Temple's bound for an electron and 9 charges in a centred square antiprism

Centre 1 (charge 1) is at (0,0,0); centres 2–5 (charge −0.1) are at height z = 1.2, 1.6 from the z axis, at azimuths 0°, 90°, 180° and 270°; centres 6–9 (charge −0.1) are at height z = −1.2, 1.6 from the z axis, at azimuths 45°, 135°, 225° and 315°. They are held fixed. An electron in ℝ³, at distances r₁, …, r₉ from them, has H = −½Δ − 1/r₁ + 0.1/r₂ + … + 0.1/r₉ in atomic units. We enclose its ground energy E from a trial function's mean ⟨H⟩ and variance σ².

Bounds are rounded outwards (lower ones down, upper ones up), and gaps come from the printed numbers. Each basis's ⟨H⟩ and Eckart's numerator are rounded up, and ρ and Eckart's denominator down.

The point group D₄d makes the sites within {2–9} equivalent. The distances, which the sums use unrounded, are
site | to 1 | to 2–9 | others' charge/distance, summed | ⟨H⟩ in its 1s orbital
1 | – | 2 (×8) | −0.400 | −0.122
2 | 2 | 2.26 (×2), 2.69 (×2), 3.2, 3.81 (×2) | 0.254 | –

The ground state has no node, so the group leaves it unchanged, and all trial functions below are invariant too. If ρ is at most the next level of that symmetry, then ⟨(H−E)(H−ρ)⟩ ≥ 0, so E ≥ ⟨H⟩ − σ²/(ρ − ⟨H⟩) once ⟨H⟩ < ρ. Birman–Schwinger with N Sturmian shells on each of the 9 sites and a bounded tail certifies these floors under the first three such levels:
N | lowest | second | third | time
2 | −0.232 | −0.0556 | −0.0556 | 10 ms
4 | −0.169 | −0.0201 | −0.0201 | 30 ms
6 | −0.151 | −0.0123 | −0.0103 | 60 ms
8 | −0.142 | −0.0112 | −0.00618 | 0.1 s
12 | −0.136 | −0.0103 | −0.00380 | 1.1 s
14 | −0.1341 | −0.01002 | −0.003673 | 2.1 s
So take ρ = −0.0101.

As a first trial function u, add up
4e^(−0.025r₁²) + 6e^(−0.12r₁²) + 10e^(−0.8r₁²).
With T = −½Δ and V = T − H, normalized u has ⟨T⟩ = 0.0940, ⟨V⟩ = 0.1698, ‖Tu‖² = 0.0577, 2⟨Tu,Vu⟩ = 0.1781 and ⟨V²⟩ = 0.1899. So ⟨H⟩ is in [−0.0759, −0.0758] and σ² = ‖Hu‖² − ⟨H⟩² ≈ 0.0577 − 0.1781 + 0.1899 − 0.0058, from unrounded integrals, is at most 0.0638, which gives E ≥ −0.0759 − 0.0638/0.0657 ≥ −1.05.

Now give each site Gaussians with exponents 0.006×2.5ʲ, j = 0–31 for s, 1–10 for p, 1–6 for d and 2–4 for f, and keep their combinations of that symmetry; the interval integrals take 13 s. Temple uses the Ritz vector, and Lehmann's bound is Temple's maximized over the basis, which grows in j or in angular momentum, whichever gives the smaller σ². The split is the percentage of σ² within 0.25 of a site, from 0.25 to 2.5, and beyond 2.5 (uncertified).
basis | size | ⟨H⟩ | σ² ≤ | split | Temple | Lehmann | its gap/(−E)
s, j≤3 | 8 | −0.05690 | 0.0914 | 46/52/2 | −2.0099 | −0.2279 | 131%
sp, j≤3 | 14 | −0.06274 | 0.109 | 48/50/2 | −2.1335 | −0.2213 | 122%
spd, j≤3 | 26 | −0.07089 | 0.130 | 52/46/2 | −2.2094 | −0.2188 | 113%
spdf, j≤3 | 34 | −0.07411 | 0.139 | 53/45/2 | −2.2457 | −0.2163 | 109%
spdf, j≤6 | 62 | −0.1246 | 0.208 | 87/13/<1 | −1.942 | −0.214 | 69%
spdf, j≤10 | 78 | −0.1303 | 0.0559 | 100/<1/<1 | −0.596 | −0.200 | 53%
spdf, j≤15 | 88 | −0.1304 | 0.00606 | 100/<1/<1 | −0.181 | −0.159 | 22%
spdf, j≤20 | 98 | −0.13041 | 0.000618 | 100/<1/<1 | −0.1356 | −0.1351 | 3.6%
spdf, j≤25 | 108 | −0.130410 | 6.39×10⁻⁵ | 98/2/<1 | −0.13095 | −0.13093 | 0.40%
spdf, j≤31 | 120 | −0.1304104 | 5.32×10⁻⁶ | 78/21/1 | −0.130455 | −0.130454 | 0.033%
In the last row Temple's bound is 5.32×10⁻⁶/0.120 ≈ 4.4×10⁻⁵ under ⟨H⟩, and beats the Sturmian floor −0.1341.

Raising the top exponent from 5.3×10⁷ to 1.3×10¹⁰ divides σ² by 12 and lifts Temple's bound by 0.00050, while the unrounded ⟨H⟩ moves by less than 10⁻⁹. A missing cusp costs variance in proportion to (charge × ψ)² at the site. The best ψ has |ψ| = 0.50 at {1} and |ψ| = 0.071 at {2–9}, which, counting every site, predicts shares of 100% and <1%; within 0.25 of the sites, the row spdf, j≤15 has 100% and <1%. In the row spdf, j≤3, Lehmann's vector cuts Temple's error, measured from −0.1304104, 25-fold although only 3% of it is the wanted state; 96% is the last row's second Ritz state, at −0.00896.

Leaving out some of the 120 functions moves the two unrounded bounds as follows:
left out | ⟨H⟩ rises by | Lehmann falls by
j>10 | 3.8×10⁻⁵ | 0.069
exponents up to 0.015 | 1.2×10⁻⁷ | 1.4×10⁻⁷
p | 4.6×10⁻⁶ | 0.00035
d | 3.5×10⁻⁷ | 2.3×10⁻⁵
f | 3.2×10⁻⁸ | <10⁻⁸
those on {1} | 0.014 | 0.11
those on {2–9} | 0.00023 | 0.013

With ρ = −0.0556 from N = 2, Temple's last gap would be 7.1×10⁻⁵ in place of 4.4×10⁻⁵. Lehmann's method with two levels under ρ = −0.00368 gives E ≥ −0.130452. Its floor for the second level of this symmetry, with the second Ritz value, puts that level in [−0.00966, −0.00896], which is [0.12075, 0.12150] above E. By Eckart's inequality, at most (⟨H⟩ − E)/(ρ − E) ≤ 4.2×10⁻⁵/0.120 ≤ 0.00035 of the last Ritz vector's squared norm lies outside the true state. Altogether −0.130452 ≤ E ≤ −0.1304104.